How low can the lattice energy of rigid-ion ScF₃ be, over all crystal structures?

Ions are modelled as classical hard spheres with central point charges: Sc³⁺ of radius 0.75 Å and F⁻ of radius 1.35 Å. Two ions that don't overlap have the energy Z_i Z_j/r, with r in Å, so the unit is e²/(4πε₀ Å), about 14.4 eV. The radii only define a model, which needn't reproduce a real compound. Bound E₀, the infimum of the Ewald energy per formula unit over all periodic arrangements with the composition ScF₃, at any density and with any cell.

Bounds are rounded outwards (lower ones down, upper ones up). Gaps and the bounds on M come from the printed energy bounds.

Onsager spreads each charge over its ion's surface. By Newton's theorem no pair energy changes, and the total with the self-energies Z²/(2R) is a nonnegative field energy. So E₀ ≥ −(9/0.75 + 3/1.35)/2 ≈ −(12 + 2.2222)/2 ≥ −7.12. Shells of like sign may overlap, since that only lowers their repulsion. So the cations' shells can grow by δ if the anions' shrink by δ. The best δ solves 9/(0.75 + δ)² = 3/(1.35 − δ)², and δ = 0.58 gives E₀ ≥ −(9/1.33 + 3/0.77)/2 ≈ −(6.7669 + 3.8961)/2 ≥ −5.34.

The contact distances are Sc–Sc 1.5, Sc–F 2.1, F–F 2.7, and the radius ratio is 0.56. Each structure type (or its antitype) below has its free parameters tuned within a range and is shrunk until ions touch. Only the nearest shells are listed.
type | F around Sc | touching, to 0.5% | volume (Å³) | E, at most
ReO₃ | 6 at 2.10, 24 at 4.70 | Sc–F | 74.1 | −4.263
Y(OH)₃ (c/a = 0.7) | 3 at 2.10, 6 at 2.48 | Sc–F, F–F | 50.9 | −4.037
Na₃As (c/a = 1.6) | 2 at 2.20, 3 at 2.56 | F–F | 60.7 | −3.792
Li₃N (c/a = 0.9) | 2 at 2.10, 6 at 2.70 | Sc–F, F–F | 79.7 | −3.782
BiF₃ | 8 at 2.70, 6 at 3.12 | F–F | 60.6 | −3.547
AuCu₃ | 12 at 2.70, 24 at 4.68 | F–F | 55.7 | −3.543
The first is Pm-3m with a = 4.200, Sc at (0, 0, 0), F at (1/2, 0, 0).
The ReO₃ type lies 1.077 above the better smearing bound. No shells overlap in it, so all of that is field energy.

More generally, replace each pair energy by a smooth h_ij(r) that is no larger beyond contact. If the matrix of Fourier transforms ĥ_ij(k) is positive semidefinite, the sum of h over all pairs and self-pairs is a sum of squares over k, so E₀ ≥ −[h_ScSc(0) + 3h_FF(0)]/2. A semidefinite program takes h_ij as a Gaussian-smoothed pair energy plus a polynomial in r² times a Gaussian, and interval arithmetic verifies it. Its dual is the relaxed optimum, a set of neighbour shells (uncertified, and counted only above 0.02 neighbours) that no crystal need have. Gaps are relative to the best lattice energy found.
method | F touching Sc | h_ScSc(0), h_FF(0) | lower bound | gap | seconds (per Gaussian width)
ionic radii | – | 12.000, 0.741 | −7.12 | 67% | –
shifted radii | – | 6.767, 1.299 | −5.34 | 25% | –
degree 3 | 8.5 | 5.0696, 1.3627 | −4.579 | 7.4% | 0.4
degree 7 | 7.88 | 5.0728, 1.2957 | −4.480 | 5.1% | 0.6
degree 15 | 7.8 | 5.0768, 1.2894 | −4.473 | 4.9% | 1.8
degree 23 | 7.8 | 5.078, 1.289 | −4.473 | 4.9% | 2.5
So −4.473 ≤ E₀ ≤ −4.263.

nearest shells | relaxed optimum | ReO₃ type
Sc around Sc | 11.6 at 3.91, 2.51 at 4.78 | 6 at 4.20, 12 at 5.94
F around Sc | 7.8 at 2.10, 22.9 at 3.93 | 6 at 2.10, 24 at 4.70
F around F | 11.8 at 2.70, 13.9 at 4.09 | 8 at 2.97, 6 at 4.20
Without the hard cores between like charges, the bound falls to −4.795, and the optimum has F–F pairs at 2.06.

Write E = −3M/2.1, so that M is the Madelung constant at the contact distance. The ReO₃ type has M ≥ 2.984, and no arrangement of these ions has M > 3.132.